The order of the low levels of BeHe₂⁶⁺ (line, R = 1 bohr)

Two electrons move in the continuum around fixed nuclei: Be, He(1) and He(2) lie on a line in that order, with spacing R, where R = 1. In atomic units Ĥ = h₁ + h₂ + 1/r₁₂, with h = −∇²/2 − 4/r_Be − 2/r_He(1) − 2/r_He(2). Energies omit the nuclear repulsion, 4/1 + 8/1 + 8/2 = 16. The point group is C∞v, of whose rotations about the z axis only multiples of 45° are used to sort the states. Levels are numbered 1¹Σ⁺, 2¹Σ⁺, … in each sector. How much of their order can be proved?

Bounds are rounded outwards (lower ones down, upper ones up). Gaps come from the printed numbers.

The states of h below −1.62 are counted by the eigenvalues above 1 of its Birman–Schwinger kernel. Expanding that in 1950 Sturmians, with a bound on the rest, shows that eigenvalue number 28 is at most 0.986, so there are only 27: 9×σ + 5×π + 3×δ + φ. Gaussian orbitals |i⟩ approximate those, and 2×π + 4×σ more allow for correlation. Bounds on their residuals prove h ≥ Σ eᵢ|i⟩⟨i| − 1.62(1 − P), where P projects on all 35. These are the main ones used below, with their radius about the centre of charge, their mean inverse distance from each kind of centre (which shows where they sit) and their e:

orbital | √⟨r²⟩ | ⟨1/r_Be⟩ | ⟨1/r_He(1)⟩ | ⟨1/r_He(2)⟩ | e
1σ | 0.822 | 3.90 | 1.09 | 0.52 | −11.089
2σ | 0.815 | 1.10 | 2.25 | 1.20 | −7.371
3σ | 1.30 | 0.81 | 1.22 | 1.96 | −5.207
1π | 1.17 | 1.07 | 0.98 | 0.60 | −4.719
4σ | 1.6 | 1.09 | 0.68 | 0.45 | −3.957
2π | 1.6 | 0.75 | 0.79 | 0.76 | −3.392
5σ | 1.8 | 0.78 | 0.92 | 0.60 | −3.276

Without repulsion a configuration has its bare energy, the sum of its e. A state with an electron outside P is only known to lie above −11.089 − 1.62 = −12.709, a ceiling on every bound from these orbitals. Bazley's projection restores part of the repulsion: by Cauchy–Schwarz, 1/r₁₂ is at least the operator that is (Q r₁₂ Q)⁻¹ on a set Q of configurations and 0 elsewhere, so that replacement lowers every level. Here Q holds all 1225 products, and the true Ĥ in the same space gives upper bounds (23 s). Each gap is relative to the level's distance below the one-electron ion at −11.082.

level | leading configuration (uncertified) | its bare energy | lower | upper | gap
1¹Σ⁺ | (1σ)² 96% | −11.089 − 11.089 = −22.178 | −20.122 | −19.904 | 2.5%
1³Σ⁺ | 1σ 2σ 98% | −11.089 − 7.371 = −18.460 | −17.611 | −17.582 | 0.45%
2¹Σ⁺ | 1σ 2σ 93% | −11.089 − 7.371 = −18.460 | −17.439 | −17.360 | 1.3%
2³Σ⁺ | 1σ 3σ 98% | −11.089 − 5.207 = −16.296 | −15.610 | −15.584 | 0.58%
3¹Σ⁺ | 1σ 3σ 94% | −11.089 − 5.207 = −16.296 | −15.509 | −15.441 | 1.6%
1³Π | 1σ 1π 96% | −11.089 − 4.719 = −15.808 | −14.914 | −14.885 | 0.76%
1¹Π | 1σ 1π 93% | −11.089 − 4.719 = −15.808 | −14.840 | −14.788 | 1.4%
3³Σ⁺ | 1σ 4σ 96% | −11.089 − 3.957 = −15.046 | −14.260 | −14.235 | 0.79%
4¹Σ⁺ | 1σ 4σ 88% | −11.089 − 3.957 = −15.046 | −14.179 | −14.121 | 1.9%
2³Π | 1σ 2π 94% | −11.089 − 3.392 = −14.481 | −13.814 | −13.783 | 1.1%
2¹Π | 1σ 2π 90% | −11.089 − 3.392 = −14.481 | −13.776 | −13.725 | 1.9%
4³Σ⁺ | 1σ 5σ 90% | −11.089 − 3.276 = −14.365 | −13.700 | −13.672 | 1.1%
5¹Σ⁺ | 1σ 5σ 81% | −11.089 − 3.276 = −14.365 | −13.675 | −13.628 | 1.8%

The same calculation puts every other level at −13.478 or above, so exactly 5·1 + 2·2 + 4·3 + 2·6 = 33 states lie lower, counting each level's spin and spatial degeneracy. The proved order is 1¹Σ⁺ < 1³Σ⁺ < 2¹Σ⁺ < 2³Σ⁺ < 3¹Σ⁺ < 1³Π < 1¹Π < 3³Σ⁺ < 4¹Σ⁺ < 2³Π < 2¹Π < {4³Σ⁺, 5¹Σ⁺}, with overlapping enclosures in braces.

Separate Temple–Lehmann bounds with correlated Gaussians narrow 1¹Σ⁺ to [−19.9172453, −19.9172152], 1³Σ⁺ to [−17.583789, −17.583643] and 1³Π to [−14.88979, −14.88863].

Where one configuration makes up at least half of both a triplet and a singlet of the same symmetry, the best of these enclosures test Hund's rule. The means are those of the pure configuration in each spin:

configuration | levels | ⟨r₁₂⟩ | ⟨1/r₁₂⟩ | singlet − triplet | lower level
1σ 2σ | 1³Σ⁺, 2¹Σ⁺ | 1.29, 1.20 | 0.891, 1.14 | [0.144643, 0.223789] | triplet
1σ 3σ | 2³Σ⁺, 3¹Σ⁺ | 1.77, 1.73 | 0.703, 0.830 | [0.075, 0.169] | triplet
1σ 1π | 1³Π, 1¹Π | 1.23, 1.15 | 0.968, 1.13 | [0.04863, 0.10179] | triplet
1σ 4σ | 3³Σ⁺, 4¹Σ⁺ | 1.39, 1.36 | 0.846, 1.02 | [0.056, 0.139] | triplet
1σ 2π | 2³Π, 2¹Π | 1.74, 1.72 | 0.707, 0.769 | [0.007, 0.089] | triplet
1σ 5σ | 4³Σ⁺, 5¹Σ⁺ | 1.72, 1.70 | 0.729, 0.786 | [−0.003, 0.072] | undecided